Limits on short-range order in an alloy on the triangular bilayer

The infinite triangular bilayer consists of the integer points (x, y, z) with z = 0 or 1, with metric R² = x² + xy + y² + z². A fraction θ of the sites hold solute atoms (n = 1), and the rest host atoms (n = 0). Each symmetry class of pairs has a mean P = ⟨nᵢnⱼ⟩ and a Warren–Cowley parameter α = (P − θ²)/(θ − θ²).

class | R² | example | pairs per site
1 | 1 | (0,0,0) to (1,0,0), Δz = 0 | 3
1′ | 1 | (0,0,0) to (0,0,1), Δz = ±1 | 1/2
2 | 2 | (0,0,0) to (1,0,1) | 3
3 | 3 | (0,0,0) to (1,1,0) | 3

Bound α₃ from both sides, over all arrangements with (θ, α₁, α₁′, α₂) = (1/4, 0.1, −0.2, −0.1), (1/4, 0.4, −0.05, −0.3), (1/2, 0.4, 0.1, −0.4), (1/6, −0.2, −0.1, 0.2) or (1/3, −0.35, −0.3, 0).

An inequality that holds in every state of a small cluster can be averaged over all the cluster's symmetry images. That makes it a linear constraint on the moments (θ, P₁, P₁′, P₂, P₃) in any configuration, periodic or not. Below, a, b, c, … are the values on a cluster's sites, in order, and brackets give the classes of their pairs. Coexisting domains of periodic structures attain any weighted mean of their moments.

For (1/4, 0.1, −0.2, −0.1), P = (1 + 3α)/16.
Trivially P₁ ≥ 0, so α₁ ≥ −1/3. Let I be solute atoms only at (0,0,0), (0,0,1), with periods (2,0,0), (0,2,0) (8-site cell), with moments (1/4, 0, 1/4, 0, 0). Pure I attains it.
On the pair a (0,0,0), b (1,0,0) [in class 1], L₁ = ⟨b(1−a)⟩ = θ − P₁ ≥ 0.
P₁ = θ − L₁ ≤ 1/4, so α₁ ≤ 1. Let II be the pure host, with moments (0, 0, 0, 0, 0). Let III be the pure solute, with moments (1, 1, 1, 1, 1). The mixture (3/4) II + (1/4) III attains it.

Now fix α₁ = 0.1, so that P₁ = 13/160.
Trivially P₁′ ≥ 0, so α₁′ ≥ −1/3. Let IV be solute atoms only where x − y + z ≡ 0 mod 3 (6-site cell), with moments (1/3, 0, 0, 1/6, 1/3). Let V be solute atoms only at (0,0,0), (0,1,0), (0,5,0), (0,−2,1), (0,2,1), (0,3,1), with periods (1,0,0), (−4,8,0) (16-site cell), with moments (3/8, 5/24, 0, 1/12, 1/12). The mixture (239/800) II + (249/800) IV + (39/100) V attains it.
On (0,0,0), (0,0,1) [in class 1′], L₂ = ⟨b(1−a)⟩ = θ − P₁′ ≥ 0.
P₁′ = θ − L₂ ≤ 1/4, so α₁′ ≤ 1. Let VI be solute atoms only where x − y ≡ 0 mod 3 (6-site cell), with moments (1/3, 0, 1/3, 0, 1/3). The mixture (33/80) II + (81/160) VI + (13/160) III attains it.

Now fix α₁′ = −0.2, so that P₁ = 13/160 and P₁′ = 1/40.
Trivially P₂ ≥ 0, so α₂ ≥ −1/3. Let VII be solute atoms only at (0,0,1), with periods (1,1,0), (−1,2,0) (6-site cell), with moments (1/6, 0, 0, 0, 1/6). Let VIII be solute atoms only at (0,0,0), (0,1,0), with periods (1,1,0), (−1,2,0) (6-site cell), with moments (1/3, 1/6, 0, 0, 1/3). Let IX be solute atoms only where y + 3z ≡ 0, 1 mod 6 (12-site cell), with moments (1/3, 2/9, 0, 0, 1/9). The mixture (1/2) VII + (3/40) VI + (19/80) VIII + (3/16) IX attains it.
On the triangle a (0,0,0), b (0,1,0), c (1,0,1) [ab in class 1; ac, bc in 2], the integer N = a+b−c has ⟨N⟩ = θ and ⟨N²⟩ = 3θ + 2P₁ − 4P₂, so N(N−1) ≥ 0 gives L₃ = θ + P₁ − 2P₂ ≥ 0.
P₂ = (θ + P₁ − L₃)/2 ≤ 53/320, so α₂ ≤ 11/20. Let X be solute atoms only where y + z ≡ 0 mod 2 (4-site cell), with moments (1/2, 1/6, 0, 1/3, 1/6). The mixture (15/32) II + (27/160) IV + (27/80) X + (1/40) III attains it.

Now fix α₂ = −0.1, so that P₁ = 13/160, P₁′ = 1/40 and P₂ = 7/160.
Trivially P₃ ≥ 0, so α₃ ≥ −1/3. Let XI be solute atoms only at (0,0,0), (0,1,1), with periods (2,0,0), (0,2,0) (8-site cell), with moments (1/4, 0, 0, 1/12, 0). Let XII be solute atoms only where y + 2z ≡ 0 mod 4 (8-site cell), with moments (1/4, 1/12, 0, 0, 0). Let XIII be solute atoms only where y − z ≡ 0 mod 3 (6-site cell), with moments (1/3, 1/9, 0, 1/9, 0). Let XIV be solute atoms only where y ≡ 0 mod 3 (6-site cell), with moments (1/3, 1/9, 1/3, 1/9, 0). The mixture (1/8) II + (1/40) XI + (19/40) XII + (3/10) XIII + (3/40) XIV attains it.
On (0,0,0), (1,1,0) [in class 3], L₄ = ⟨b(1−a)⟩ = θ − P₃ ≥ 0.
P₃ = θ − L₄ ≤ 1/4, so α₃ ≤ 1. Let XV be solute atoms only at (0,0,0), (0,1,0), (1,0,1), with periods (1,1,0), (−1,2,0) (6-site cell), with moments (1/2, 1/6, 0, 1/3, 1/2). Let XVI be solute atoms only where z ≡ 1 mod 2 (2-site cell), with moments (1/2, 1/2, 0, 0, 1/2). The mixture (3/40) II + (3/5) VII + (3/40) VI + (21/160) XV + (19/160) XVI attains it. These bounds on α₃ span 100% of a lone pair's range, −1/3 to 1.

For (1/4, 0.4, −0.05, −0.3), P = (1 + 3α)/16, so P₁ = 11/80, P₁′ = 17/320 and P₂ = 1/160.
On the tetrahedron a (−1,0,0), b (0,0,0), c (0,1,0), d (0,0,1) [ab, bc in 1; bd in 1′; ad, cd in 2; ac in 3], N = a−b+c+d has ⟨N⟩ = 2θ and ⟨N²⟩ = 4θ − 4P₁ − 2P₁′ + 4P₂ + 2P₃, so N(N−1) ≥ 0 gives L₅ = θ − 2P₁ − P₁′ + 2P₂ + P₃ ≥ 0.
P₃ = 2P₁ + P₁′ + L₅ − θ − 2P₂ ≥ 21/320, so α₃ ≥ 1/60. The mixture (69/320) II + (11/80) I + (9/160) XIV + (189/320) IX attains it.
P₃ = θ − L₄ ≤ 1/4, so α₃ ≤ 1. The mixture (15/64) II + (51/160) VII + (51/320) VI + (3/160) XV + (43/160) XVI attains it. These bounds on α₃ span 74% of a lone pair's range, −1/3 to 1. They rule out α₃ = 0.

For (1/2, 0.4, 0.1, −0.4), P = (1 + α)/4, so P₁ = 7/20, P₁′ = 11/40 and P₂ = 3/20.
On a (1,−1,0), b (−1,0,0), c (0,0,0), d (0,1,0), e (0,0,1) [ac, bc, cd in 1; ce in 1′; ae, be, de in 2; ab, ad, bd in 3], N = a+b−c+d+e has ⟨N⟩ = 3θ and ⟨N²⟩ = 5θ − 6P₁ − 2P₁′ + 6P₂ + 6P₃, so (N−1)(N−2) ≥ 0 gives L₆ = 1 − 2θ − 3P₁ − P₁′ + 3P₂ + 3P₃ ≥ 0.
P₃ = (2θ + 3P₁ + P₁′ + L₆ − 1 − 3P₂)/3 ≥ 7/24, so α₃ ≥ 1/6. Let XVII be solute atoms only where y ≡ 0 mod 2 (4-site cell), with moments (1/2, 1/6, 1/2, 1/6, 1/6). Let XVIII be solute atoms only where y − z ≡ 0, 1 mod 4 (8-site cell), with moments (1/2, 1/3, 1/4, 1/4, 1/6). Let XIX be solute atoms only where y ≡ 0, 1 mod 4 (8-site cell), with moments (1/2, 1/3, 1/2, 1/3, 1/6). The mixture (11/40) XVII + (3/20) XVIII + (1/5) XIX + (3/8) XVI attains it.
P₃ = θ − L₄ ≤ 1/2, so α₃ ≤ 1. The mixture (33/80) VI + (3/80) XV + (33/80) XVI + (11/80) III attains it. These bounds on α₃ span 42% of a lone pair's range, −1 to 1. They rule out α₃ = 0.

For (1/6, −0.2, −0.1, 0.2), P = (1 + 5α)/36, so P₁ = 0, P₁′ = 1/72 and P₂ = 1/18.
On a (0,0,0), b (1,0,0), c (0,1,0), d (1,1,0), e (1,0,1), f (0,1,1) [ab, ac, bc, bd, cd, ef in 1; be, cf in 1′; ae, af, bf, ce, de, df in 2; ad in 3], N = a+b+c+d−e−f has ⟨N⟩ = 2θ and ⟨N²⟩ = 6θ + 12P₁ − 4P₁′ − 12P₂ + 2P₃, so N(N−1) ≥ 0 gives L₇ = 2θ + 6P₁ − 2P₁′ − 6P₂ + P₃ ≥ 0.
P₃ = 2P₁′ + 6P₂ + L₇ − 2θ − 6P₁ ≥ 1/36, so α₃ ≥ 0. The mixture (13/36) II + (1/2) XI + (1/18) I + (1/12) IV attains it.
P₃ = θ − L₄ ≤ 1/6, so α₃ ≤ 1. The mixture (3/8) II + (1/4) VII + (1/3) IV + (1/24) VI attains it. These bounds on α₃ span 83% of a lone pair's range, −1/5 to 1.

For (1/3, −0.35, −0.3, 0), P = (1 + 2α)/9, so P₁ = 1/30, P₁′ = 2/45 and P₂ = 1/9.
On a (0,0,0), b (1,0,0), c (0,1,0), d (1,1,0), e (1,0,1), f (0,1,1), add these lines, whose means follow the arrows:
  −2(a + d + e + f) − 3(b + c) → −14θ
  3bc + 2(ab + ac + bd + cd) + ef → 12P₁
  2(be + cf) → 4P₁′
  2(bf + ce) + ae + af + de + df → 8P₂
  ad → P₃
Over 2⁶ states the least sum is −3, so L₈ = 3 − 14θ + 12P₁ + 4P₁′ + 8P₂ + P₃ ≥ 0.
P₃ = 14θ + L₈ − 3 − 12P₁ − 4P₁′ − 8P₂ ≥ 1/5, so α₃ ≥ 2/5. Let XX be solute atoms only where x − y + 3z ≡ 0, 2 mod 6 (12-site cell), with moments (1/3, 1/18, 0, 1/9, 1/9). The mixture (4/15) IV + (2/15) VI + (3/5) XX attains it.
P₃ = θ − L₄ ≤ 1/3, so α₃ ≤ 1. The mixture (2/3) IV + (2/15) VI + (1/5) VIII attains it. These bounds on α₃ span 40% of a lone pair's range, −1/2 to 1. They rule out α₃ = 0.

The searches whose results were kept took 0.09 s, with candidate clusters and inequalities already listed.